A band-filling lower bound for the Kondo lattice model on the tetragonal lattice at n = 1

Spin-½ electrons move on an infinite three-dimensional lattice. Each site i also has a localized spin ½, labelled i′. The bond vectors, in the lattice basis, are of two types:
  α (in the layers): (1,0,0), (0,1,0), with t = 1
  β (between layers): (0,0,1), with t = 0.5
Each site has six bonds.

  H = −Σ_bonds t T_ij + Σ_sites J_K S_i·S_i′,

with T_ij = Σ_σ (c†_iσ c_jσ + h.c.), n_i = n_i↑ + n_i↓ and S_i the spin at i. Here J_K = 3. There is n = 1 electron per site, and e is the ground-state energy per site. How well does Pauli's principle for composite fermions bound e?

Bounds are rounded outwards (lower ones down, upper ones up). Gaps and percentages come from the printed numbers.

All sites are equivalent, so a ground state averaged over lattice symmetries and spin rotations has ⟨n_iσ⟩ = 1/2. Let F_i = (S_i′·σ)c_i, with σ the Pauli matrices, and y = S_i·S_i′. Summed over spin, c†F = 2y and F†F = (3/4)n_i − 2y. The mean anticommutators are 1 for c and 3/4 − 2⟨y⟩ for F, with no cross term, and ⟨y⟩ ≥ −3/4 makes the latter at most 9/4. For any μ and λ, H − (μ − 3λ/4)N is a quadratic form in (c, F), and each level ε of the hopping matrix gives it the block [[ε − μ, 0.75 + λ/2], [0.75 + λ/2, λ]]. Since 0 ≤ A†A ≤ {A, A†} for any sum A of these operators, the matching block of occupations lies between 0 and diag(1, 9/4). Its least energy f is the sum of the negative eigenvalues of that diagonal matrix times the form's block. They solve E² − τE + D = 0, with τ the product's trace and D its determinant. With both spins,
  e ≥ μ − 0.75λ + 2 avg f(ε),
where avg is the mean over the levels.

The band is ε = −2 cos k₁ − 2 cos k₂ − cos k₃. Let w sum the products of t over the walks of j steps from the origin to each site. By j:
    1: 1 on (−1,0,0), (0,−1,0), (0,1,0), (1,0,0); 0.5 on (0,0,−1), (0,0,1). Σw² = 4.5.
    2: 4.5 on (0,0,0); 2 on (−1,−1,0), (−1,1,0), (1,−1,0), (1,1,0); 1 on (−2,0,0), (−1,0,−1), (−1,0,1), (0,−2,0), (0,−1,−1), (0,−1,1), (0,1,−1), (0,1,1), (0,2,0), (1,0,−1), (1,0,1), (2,0,0); 0.25 on (0,0,−2), (0,0,2). Σw² = 48.375.
    3: 10.5 on 4 sites; 6.375 on (0,0,−1), (0,0,1); 3 on 16 sites; 1.5 on 8 sites; 1 on 4 sites; 0.75 on 8 sites; 0.125 on (0,0,−3), (0,0,3). Σw² = 692.8125.
    4: 48.375 on (0,0,0); 30 on 4 sites; 19.5 on 8 sites; 19 on 4 sites; 6.25 on (0,0,−2), (0,0,2); 6 on 20 sites; 4 on 8 sites; 3 on 8 sites; 2 on 8 sites; 1.5 on 8 sites; 1 on 4 sites; 0.5 on 8 sites; 0.0625 on (0,0,−4), (0,0,4). Σw² ≈ 11480.
The moment M_j = avg ε^j is (−1)^j w at the start, and M_2j = Σw². So M_2 = 4.5, M_4 = 48.375, M_6 = 692.8125 and M_8 ≈ 11480, and odd ones vanish. Numbers marked ≈ are rounded from exact fractions, which the later steps use.

A site's |t| add up to 5, so x = ε/5 lies in [−1, 1], and any polynomial p(x) ≤ f there gives a bound. It suffices that p ≤ 0, p ≤ τ and p² − τp + D ≥ 0, which exact root isolation confirms. The mean of x^j is M_j/5^j.
  μ = −0.5, λ = 0.2: τ = ε + 0.95, D = 0.45ε − 1.400625, p = −1.884x² + 2.462x − 0.845, and −0.65 + 2(−0.845 − 1.884 × 0.18) gives e ≥ −3.0183.
  μ = −0.5, λ = 0.2: τ = ε + 0.95, D = 0.45ε − 1.400625, p = 0.575x⁴ − 0.063x³ − 2.164x² + 2.467x − 0.817, and −0.65 + 2(−0.817 − 2.164 × 0.18 + 0.575 × 0.0774) gives e ≥ −2.9741.
  μ = −0.4, λ = 0.2: τ = ε + 0.85, D = 0.45ε − 1.445625, p = −0.729x⁶ − 0.086x⁵ + 1.384x⁴ − 0.051x³ − 2.355x² + 2.547x − 0.854, and −0.55 + 2(−0.854 − 2.355 × 0.18 + 1.384 × 0.0774 − 0.729 × 0.04434) gives e ≥ −2.9563.
For the last, with each entry rounded from its exact value:
ε | τ | D | roots | f | p
−5 | −4.150 | −3.696 | −4.904, 0.754 | −4.904 | −4.964
−3.75 | −2.900 | −3.133 | −3.738, 0.838 | −3.738 | −3.739
−2.5 | −1.650 | −2.571 | −2.628, 0.978 | −2.628 | −2.632
−1.25 | −0.400 | −2.008 | −1.631, 1.231 | −1.631 | −1.632
0 | 0.850 | −1.446 | −0.850, 1.700 | −0.850 | −0.854
1.25 | 2.100 | −0.883 | −0.359, 2.459 | −0.359 | −0.360
2.5 | 3.350 | −0.321 | −0.093, 3.443 | −0.093 | −0.103
3.75 | 4.600 | 0.242 | 0.053, 4.547 | 0 | −0.002
5 | 5.850 | 0.804 | 0.141, 5.709 | 0 | −0.144

Upper bounds come from trial states. Uncorrelated sites, filled at random so as to minimize just the on-site terms, have energy −2.25. A Fermi sea among frozen local spins (hardly any net spin) gives e ≤ −1.9709. Separate rods holding 1/2 of the bonds, in matrix-product states of bond dimension 120, give e ≤ −2.5842. A gap is the distance from a lower bound to −2.5842, relative to the energy −2.25 + 2.5842 = 0.3342 gained over the uncorrelated sites.

Higher degrees use longer walks:
highest degree allowed | μ | λ | lower bound | gap | seconds
2 | −0.5 | 0.2 | −3.0183 | 130% | 0.2
4 | −0.5 | 0.2 | −2.9741 | 117% | 0.2
6 | −0.4 | 0.2 | −2.9563 | 111% | 0.2
8 | −0.38 | 0.18 | −2.9499 | 109% | 0.3
12 | −0.39 | 0.2 | −2.9479 | 109% | 0.4
16 | −0.39 | 0.2 | −2.9474 | 109% | 0.6
24 | −0.39 | 0.2 | −2.9468 | 108% | 0.8

Bounding the two parts of H separately gives −1.7517 for the free band (at degree 24) and −2.25 for the on-site term, or −4.0017 together, a gap of 424%. The table's last row closes 74% of that. With λ = 0, which leaves out the identity for F†F, degree 24 gives −2.9948 in place of −2.9468.

Anderson's bound instead spreads one cell of H over equivalent terms of an operator h on the sites 000 001 010 100, numbered from 1, and takes its lowest level over all particle numbers. Sites are named by position, so 100 is the site at (1,0,0). The best weights round to
  h = −2(T_13 + T_14)/2 − 0.5 T_12 + 3 S_1·S_1′.
With 0, 1, 2, … electrons the lowest levels are about 0.00, −3.00, −3.461, −3.461, −3.461, −3.461, −3.461, −3.00, 0.00. The proved minimum gives e ≥ −3.4610.
Below, J_K varies, and new upper bounds are from mean-field states or uncorrelated sites.
J_K | separate parts | degree 24 | cluster | upper bound
0.75 | −2.3142 | −1.8753 | −3.0201 | −1.7552
1.5 | −2.8767 | −2.1601 | −3.0915 | −1.8084
3 | −4.0017 | −2.9468 | −3.4610 | −2.5842
6 | −6.2517 | −4.8887 | −5.0493 | −4.5000
12 | −10.7517 | −9.1904 | −9.2556 | −9.0000
The cluster never beats the degree-24 bound here.

Result: −2.9468 ≤ e ≤ −2.5842, a gap of 108%. The lower bound comes from band filling at degree 24, by a separate certificate that is not shown.